Two-sided bounds on the π ionization energies of 3-methylthiophene

3-Methylthiophene, C₅H₆S, has the SMILES Cc1ccsc1, whose order numbers its heavy atoms. Its heavy atoms are held planar, with these (x, y, z) in Å and their images under x → −x: C1 (0, −0.24, −1.73), C2 (0, −0.17, −0.22), C3 (0, 1.05, 0.53), C4 (0, 0.84, 1.88), S5 (0, −0.81, 2.25), C6 (0, −1.25, 0.61), H on C1 (0, −1.27, −2.08), H on C1 (−0.88, 0.26, −2.15). The other hydrogens lie on the outer bisectors, with C–H = 1.09 Å. π means odd in x. Ĥ is the Coulomb Hamiltonian of 8 π electrons (44 more are frozen) in 7 orbitals: π₁² π₂² π₃² π₄² of Hartree–Fock (RHF) in cc-pVDZ, and the 3 virtual π combinations closest to the STO-3G space. Its rounded integrals define a finite-basis problem, not the continuum one. Energies are in eV, with totals counted from E(RHF) = −590.360 Eh. The Fock levels are π₁ −15.69 (42% on C1), π₂ −13.84 (31% on S5), π₃ −9.07 (47% on S5), π₄ −8.72 (37% on C6), π₅ 6.39, π₆ 9.64 (34% each on C2 and C3) and π₇ 17.82 (47% each on C1 and H). Percentages are uncertified weights of orbitals on atoms (all H together) and, below, of vectors in excitations i → a of the RHF determinant (only the largest are listed).

ψ is the lowest of 490 ¹A′ states (in Cs). Bound the vertical ionization energies I₁ ≤ I₂ ≤ …, counted within each symmetry, to ²A″ states of C₅H₆S⁺ in the same orbitals, with trial spaces of up to n + 1 holes and n particles (1h, 2h1p, …) and sharp floors under higher levels. Bounds are rounded outwards. Widths are taken from the printed bounds; other table entries, intermediate steps and diagnostics use unrounded values.

As exceptions, the intervals for I + ε and comparisons between bounds come from the printed numbers. In the tables, the Ritz value θ₁ is an upper bound, and so is rounded up.

A converged Temple bound fixes ψ's energy at −1.4563. Counted from there, Ritz values θ_j are upper bounds on I_j. Let W be the Gram matrix of their residuals, with W₁₁ = σ₁². Let β_m be level m + 1, rounded down after an untimed diagonalization and proved by a Cholesky factorization, so that I_(m+1) ≥ β_m. If θ_m < β_m, the eigenvalues of the m×m matrix θ_j δ_jk − W_jk/√((β_m − θ_j)(β_m − θ_k)) are lower bounds on I₁ to I_m (Lehmann; Temple for m = 1).

²A″ has 784 states, beginning with 78% π₄ hole, 78% π₃ hole, 67% π₂ hole and 62% π₁ hole, and β₁ = 8.84, β₂ = 12.60 and β₃ = 15.19. The bare π₄ hole has θ = 8.717 + 1.456, and 25% of its variance is from 2h1p terms; its largest part is 16% π₁² π₄ → π₇². At 4h3p, θ₁ = 8.704, θ₂ = 8.869, W₁₁ = 0.9811, W₂₂ = 1.273 and |W₁₂| = 0.3585. Temple gives I₁ ≥ 8.704 − 0.9811/(8.84 − 8.704) > 1.47. For m = 2 the diagonal is 8.704 − 0.9811/3.896 = 8.45 and 8.869 − 1.273/3.731 = 8.53, and the coupling 0.3585/√(3.896×3.731) = 0.0940, so I₁ ≥ 8.38 and I₂ ≥ 8.59.
space | size | ms | θ₁ | σ₁ | I₁ ≥ (m = 1) | I₁ ≥ (m = 2) | I₁ ≥ (m = 3) | I₂ without β₁ | I₃ without β₂
1h | 4 | 2 | 10.18 | 5.66 | – | −7.45 | – | [−2.90, 10.53] | ≤ 15.31
2h1p | 52 | 2 | 9.58 | 4.95 | – | −1.09 | −6.39 | [4.61, 9.96] | [5.24, 13.80]
3h2p | 244 | 5 | 8.75 | 1.62 | −19.48 | 8.01 | 8.30 | [8.46, 8.92] | [10.40, 12.76]
4h3p | 540 | 20 | 8.71 | 0.991 | 1.47 | 8.38 | 8.52 | [8.68, 8.87] | [12.01, 12.64]
5h4p | 732 | 40 | 8.6874 | 0.186 | 8.4618 | 8.6784 | 8.6820 | [8.8407, 8.8471] | [12.579, 12.606]
6h5p | 780 | 50 | 8.6870 | 0.0789 | 8.6463 | 8.6853 | 8.6859 | [8.8451, 8.8467] | [12.5987, 12.6048]
At 3h2p, m = 3 is 63 times as tight as Temple.

The best bounds, including those from β, compare with Koopmans' theorem (ε is the Fock level, as rounded) as follows, for the distinct tabulated levels enclosed to within 2 eV:
state | largest part | I | width/I | Koopmans' −ε | I + ε
1 ²A″ | 78% π₄ hole | [8.6859, 8.6870] | 0.013% | 8.72 | [−0.0341, −0.0330]
2 ²A″ | 78% π₃ hole | [8.8451, 8.8467] | 0.018% | 9.07 | [−0.2249, −0.2233]
3 ²A″ | 67% π₂ hole | [12.60, 12.6048] | 0.038% | 13.84 | [−1.2400, −1.2352]